Density-matrix conditions for a seven-site cluster with 11 bonds in the extended Hubbard model

The seven sites have one orbital each, and the 11 bonds are 1–2–3–4–5–6, 1–5, 2–6, 2–7, 3–6, 4–6 and 5–7. The Hamiltonian is H = −t Σ hᵢⱼ + U Σ nᵢ↑nᵢ↓ + V Σ (nᵢ − 1)(nⱼ − 1), where hᵢⱼ = Σσ (c†ᵢσ cⱼσ + h.c.) hops along a bond. Here t = 1, U = 3 and V = 0.5 on the bonds, so energies are in units of t.

We bound E₀, the lowest energy of this finite lattice model with seven electrons and any spin, by minimizing ⟨H⟩ under conditions that every two-electron density matrix obeys. The dual solutions are verified in interval arithmetic.

Bounds are rounded outwards (lower ones down, upper ones up). Gaps, gains and their percentages come from the printed numbers.

The one-electron levels are −3.314, −1.065, −0.618, 0, 0.923, 1.618 and 2.456, so seven free electrons leave an open shell, with one in the orbital at 0. The best determinant found gives E₀ ≤ −5.714 and a Lanczos vector of spin 1/2 over 1225 determinants gives E₀ ≤ −6.244, a correlation energy of 0.530.

Averaged over spin rotations and the four permutations of the sites that preserve H, the one- and two-electron density matrices have 245 distinct entries, which fix ⟨H⟩ and are tied by ⟨Σnᵢ⟩ = 7 and ⟨c†c(Σnᵢ − 7)⟩ = 0. Condition D asks for ⟨A†A⟩ ≥ 0 for every combination A of products cc, which gives blocks of 28 singlet and 21 triplet pairs. Alone, it lets all 21 electron pairs take the ground state of two electrons with the one-body terms divided by 6, after the products of charges are expanded. That energy is at least −1.3226 for a singlet and −1.1149 for a triplet, so E₀ ≥ 5.5 + 21×(−1.3226) = −22.2746. This puts 5.76 electrons in one orbital.

Q does the same for c†c†, and G for c†c less a constant, with 49 charge and 49 spin operators. T1 and T2 ask for ⟨A†A + AA†⟩ ≥ 0 with A made of ccc or of c†cc, in which three-electron terms cancel; T2 has 343 spin-½ and 147 spin-3/2 operators. Symmetry splits the blocks further.

conditions | largest block | seconds | E₀ ≥ | gap/correlation energy
DQ | 14 | 0.1 | −7.482 | 234%
DG | 21 | 0.2 | −6.549 | 58%
DQG | 21 | 0.2 | −6.495 | 47%
DQG + T1 | 40 | 0.4 | −6.340 | 18%
DQG + T2 terms within a bond | 31 | 0.3 | −6.493 | 47%
DQG + T2 terms on any two sites | 55 | 0.3 | −6.425 | 34%
DQG + T1 + T2 | 124 | 2.0 | −6.291 | 8.9%
DQG at Sᶻ = ½, without the spin average | 41 | 1 | −6.420 | 33%

The optima found violate the missing conditions by these lowest eigenvalues, for A with a unit vector of coefficients over distinct products of spin orbitals.

optimum | Q (singlet, triplet) | G (charge, spin) | T1 (spin ½, 3/2) | T2 (spin ½, 3/2)
D | −2.2, −2.2 | −4.6, −14 | −2.5, −2.5 | −14, −14
DQ | imposed | −0.54, −0.13 | −0.29, −0.12 | −0.62, −0.31
DG | −0.077, −0.0070 | imposed | −0.090, −0.033 | −0.11, −0.041
DQG | imposed | imposed | −0.029, −0.026 | −0.041, −0.037
DQG + T1 | imposed | imposed | imposed | −0.013, −0.014

A most violated T2 operator at the DQG optimum has 1%, 53% and 46% of its weight on one, two and three sites. Of the 0.204 that T1 and T2 gain together, T1 alone brings 76% and T2 within bonds 1%. Taking one block out of DQG lowers its unrounded bound by 0.678 for G's charge block, 0.185 for G's spin block, 0.051 for D's singlets, 0.048 for Q's singlets, 0.004 for D's triplets and 0.001 for Q's triplets. Some of the uncertified optimal moments compare with the symmetry-averaged trial state's as follows.

moment | DQ | DQG | all five | trial state
⟨n₁⟩ | 1.033 | 1.044 | 1.051 | 1.053
⟨n₂⟩ | 1.047 | 1.111 | 1.111 | 1.116
⟨n₃⟩ | 0.988 | 0.968 | 0.966 | 0.964
⟨n₆⟩ | 0.864 | 0.753 | 0.744 | 0.735
⟨n₁↑n₁↓⟩ | 0.094 | 0.126 | 0.141 | 0.146
⟨n₂↑n₂↓⟩ | 0.131 | 0.220 | 0.240 | 0.251
⟨n₃↑n₃↓⟩ | 0.082 | 0.134 | 0.150 | 0.155
⟨n₆↑n₆↓⟩ | 0.047 | 0.068 | 0.082 | 0.084
⟨h₁₂⟩ | 0.729 | 0.841 | 0.853 | 0.861
⟨h₂₃⟩ | 0.758 | 1.007 | 1.034 | 1.053
⟨h₂₆⟩ | 0.529 | 0.511 | 0.490 | 0.479
⟨h₃₄⟩ | 0.621 | 0.496 | 0.449 | 0.434
⟨h₃₆⟩ | 0.846 | 1.116 | 1.161 | 1.187
⟨S₁·S₂⟩ | −0.193 | −0.141 | −0.140 | −0.135
⟨S₂·S₃⟩ | −0.180 | −0.174 | −0.169 | −0.168
⟨S₂·S₆⟩ | −0.074 | −0.028 | −0.010 | −0.005
⟨S₃·S₄⟩ | −0.135 | −0.017 | 0.011 | 0.018
natural occupation 3 | 1.584 | 1.876 | 1.891 | 1.904
natural occupation 4 | 0.988 | 0.978 | 0.999 | 1.000
natural occupation 5 | 0.416 | 0.130 | 0.102 | 0.083

As the electron number N varies, the first three rungs give these lower bounds.

N | best determinant | trial spin | E₀ ≤ | DQ | DG | DQG | last gap/correlation energy
3 | −5.517 | 1/2 | −5.711 | −5.917 | −5.757 | −5.748 | 19%
4 | −6.693 | 0 | −7.029 | −7.521 | −7.096 | −7.087 | 17%
5 | −7.189 | 1/2 | −7.649 | −8.414 | −7.798 | −7.781 | 29%
6 | −6.726 | 0 | −7.315 | −8.437 | −7.574 | −7.516 | 34%
7 | −5.714 | 1/2 | −6.244 | −7.482 | −6.549 | −6.495 | 47%
8 | −3.504 | 1 | −3.912 | −5.189 | −4.492 | −4.218 | 75%
9 | −0.820 | 1/2 | −1.225 | −1.988 | −1.660 | −1.352 | 31%